Eight neutrons in the 0k17/2 shell with pairing and a hexadecapole force: bounds on the lowest I = 36 level

Eight neutrons occupy one j = 17/2 orbit, a finite basis of 18 states. In MeV,
H = −1.5 n₀ − 0.65 n₂ − 0.05 n₄ + 0.39 n₆ + 0.36 n₈ − 0.07 n₁₀ − 0.39 n₁₂ − 0.03 n₁₄ + 0.44 n₁₆,
where n_J counts the pairs of angular momentum J = 0, 2, …, 16. The pair energies are those of a hexadecapole–hexadecapole attraction, rounded, with a further 0.5 MeV of attraction for J = 0. Bound E, the lowest of the two levels with total spin I = 36.

Bounds are rounded outwards (lower ones down, upper ones up), and the certificate's collected terms down. Gaps and percentages come from the printed numbers.

⟨H⟩ depends only on the mean n_J ≥ 0, so minimizing it under any conditions that every state obeys bounds E from below. There are 8·7/2 = 28 pairs, so E ≥ 28·(−1.5) = −42. Written as a sum over pairs, I² fixes X = 6 n₂ + 20 n₄ + 42 n₆ + 72 n₈ + 110 n₁₀ + 156 n₁₂ + 210 n₁₄ + 272 n₁₆ at I(I + 1) + 8·6·j(j + 1) = 1332 + 3876 = 5208. These sum rules give −5.55, at n₀ = 16/5 and n₁₄ = 124/5.

The square of the rank-k multipole operator (k = 2, …, 17) can't be negative. Recoupled into pairs, it is G_k = 8 + 2 Σ R_k(J) n_J ≥ 0, with R_k(J) = −18{17/2 17/2 J; 17/2 17/2 k} (a 6j symbol). With v particles unpaired (the seniority), the quasi-spin Casimir gives n₀ = (8 − v)(12 − v)/36. The levels divide into 1 with v = 6 and 1 with v = 8, so n₀ ≤ 1/3.

Of these 17 inequalities the minimum violates seven. Each step imposes the violated one that raises the bound most. Only the closest runners-up are named, and bounds come from the unrounded minima.
1. G₁₁ ≈ 8 − 2 n₀ + 0.9118 n₂ − 0.565 n₄ + 0.3878 n₆ − 0.3473 n₈ + 0.4639 n₁₀ − 0.6766 n₁₂ − 0.2446 n₁₄ − 0.0104 n₁₆ is −4.47 there. Imposing G₁₁ ≥ 0 gives E ≥ −4.29, at n₀ ≈ 1.683, n₂ ≈ 1.561 and n₁₄ ≈ 24.755. In its place, G₃ (which was −18) would give −5.18, n₀ ≤ 1/3 would give −5.35 and G₉ (which was −16) would give −5.35.
2. G₃ = 8 − (9044 n₀ + 7091 n₂ + 3241 n₄ − 994 n₆ − 3766 n₈ − 3595 n₁₀ − 329 n₁₂ + 3640 n₁₄ + 1904 n₁₆)/4522 is −17.7 there. Imposing G₃ ≥ 0 gives E ≥ −3.13, at n₁₀ ≈ 3.26, n₁₂ ≈ 9.46, n₁₄ ≈ 12.62 and n₁₆ ≈ 2.66. In its place, G₉ (which was −12) would give −3.99, G₂ (which was −3.9) would give −4.05 and G₁₀ (which was −1.8) would give −4.06.
3. G₂ = 8 + (6460 n₀ + 5749 n₂ + 4195 n₄ + 2050 n₆ − 290 n₈ − 2285 n₁₀ − 3251 n₁₂ − 2360 n₁₄ + 1360 n₁₆)/3230 is −11.9 there. Imposing G₂ ≥ 0 gives E ≥ −2.99, at n₂ ≈ 2.27, n₁₀ ≈ 0.214, n₁₂ ≈ 14.10, n₁₄ ≈ 2.17 and n₁₆ ≈ 9.25.
4. G₅ ≈ 8 − 2 n₀ − 0.983 n₂ + 0.4206 n₄ + 0.8345 n₆ + 0.0042 n₈ − 0.7209 n₁₀ − 0.0181 n₁₂ + 0.707 n₁₄ − 0.9303 n₁₆ is −1.71 there. Imposing G₅ ≥ 0 gives E ≥ −2.37, at n₀ ≈ 0.0316, n₂ ≈ 1.88, n₆ ≈ 0.681, n₁₂ ≈ 13.49, n₁₄ ≈ 2.86 and n₁₆ ≈ 9.06. In its place, G₆ (which was −5.5) would give −2.59.
5. G₆ ≈ 8 + 2 n₀ + 0.6347 n₂ − 0.7703 n₄ − 0.4437 n₆ + 0.6201 n₈ + 0.2212 n₁₀ − 0.6705 n₁₂ + 0.518 n₁₄ − 0.7248 n₁₆ is −5.2 there. Imposing G₆ ≥ 0 gives E ≥ −1.92, at n₀ ≈ 0.905, n₂ ≈ 0.694, n₆ ≈ 0.766, n₁₀ ≈ 2.05, n₁₂ ≈ 10.00, n₁₄ ≈ 4.98 and n₁₆ ≈ 8.61. In its place, G₁₂ (which was −2.1) would give −2.14.
6. Imposing n₀ ≤ 1/3 gives E ≥ −1.64, at n₀ = 1/3, n₂ ≈ 1.54, n₈ ≈ 0.844, n₁₀ ≈ 1.55, n₁₂ ≈ 10.18, n₁₄ ≈ 4.94 and n₁₆ ≈ 8.61.
Now all 17 hold, and G₁₁ is no longer tight. For a certificate, subtract the conditions with rounded multipliers, collect terms, and give all 28 pairs the lowest coefficient:
H ≥ H − 0.5802 G₃ − 0.5352 G₂ − 0.2748 G₅ − 0.1991 G₆ − 0.6778 (1/3 − n₀) − 0.005293 (X − 5208)
≥ 14.6256 − 0.5808 n₀ − 0.5808 n₂ − 0.3974 n₄ − 0.4405 n₆ − 0.5809 n₈ − 0.5809 n₁₀ − 0.5808 n₁₂ − 0.5809 n₁₄ − 0.5808 n₁₆
≥ 14.6256 − 28·0.5809 ≥ −1.64.
Leaving out one group at a time, the linear program falls to −3.13 without the even-rank G_k, to −3.05 without the odd-rank G_k and to −1.92 without seniority.

Trial states in this sector bound E from above. The one of seniority 6, with n_J ≈ 0.33, 0.47, 0.65, 1.01, 1.79, 3.00, 4.63, 6.67, 9.44, gives E ≤ 2.14. One of greatest G₂, with n_J ≈ 0.25, 0.28, 0.99, 1.20, 1.85, 2.87, 4.35, 6.49, 9.73, gives E ≤ 2.72. The best I = 36 vector in 5 determinants (5 ms), with n_J ≈ 0.21, 0.54, 0.52, 0.81, 1.71, 3.22, 5.12, 6.98, 8.89, gives E ≤ 1.72. The best vector's excess of 3.36 MeV over −1.64 comes from the certificate's terms (multiplier times value in the unrounded state), led by 0.5802·1.52 for G₃ (26%), 0.5352·1.64 for G₂ (26%), 0.1991·3.53 for G₆ (21%), 0.2748·2.19 for G₅ (18%) and 0.1404·0.808 for n₆ (3%).

For O of the form a†a†a† (T1) or a†a†a (T2), the three-body terms of O†O + OO† ≥ 0 cancel, which leaves 46 matrix conditions on the n_J, of size ≤ 9. Step 6 violates 24, above all T2 at rank 7/2. That one implies 60 n₀ − 17 n₂ + 30 n₄ + 20 n₆ + 86 n₈ + 10 n₁₀ − 35 n₁₂ + 39 n₁₄ − 28 n₁₆ ≥ 0, where step 6 has −323, and this cut alone gives −0.30. With all 46, a minimum (uncertified) has n_J ≈ 0.27, 0.55, 0.38, 0.64, 1.57, 3.45, 5.51, 6.99, 8.64.
conditions | E ≥ | gap | time
sum rules | −5.55 | 375% | <1 ms
linear program | −1.64 | 173% | 1 ms
+ T1 | 0.75 | 50% | 20 ms
+ T2 | 1.23 | 25% | 50 ms
Gaps to the upper bound are shares of the 1.94 MeV spread of the pair energies. So 1.23 ≤ E ≤ 1.72 MeV, with the lower bound from the T2 row, whose own certificate isn't printed.

Nearby spins have these numbers of levels, two lower bounds and upper bound.
I | levels | linear program | + T1, T2 | E ≤
32 | 7 | −3.00 | −0.09 | 0.74
33 | 4 | −2.74 | 0.19 | 1.73
34 | 4 | −2.39 | 0.48 | 1.77
35 | 2 | −1.59 | 1.37 | 2.61
36 | 2 | −1.64 | 1.23 | 1.72
37 | 1 | −1.02 | 1.99 | 3.03
38 | 1 | −0.62 | 2.31 | 2.96
40 | 1 | 0.21 | 3.02 | 3.20
A further trial vector, of unrestricted spin, puts the ground state at or below −4.10. Run on all 40 possible spins, listed or not, the linear program leaves I = 0, 1, 2, 3, 4, 5, 6, 7, 8, 9, 10, 11, 12, 13, 14, 15, 16, 17, 18, 19, 20, 21, 22, 23, 24, 25, 26 or 28 for it, the least bound among the rest being −4.08 at I = 27. Adding T1 and T2 leaves I = 0, 2, 3, 4, 5, 6, 7, 8, 9, 10 or 12, the least bound among the rest being −4.09 at I = 11.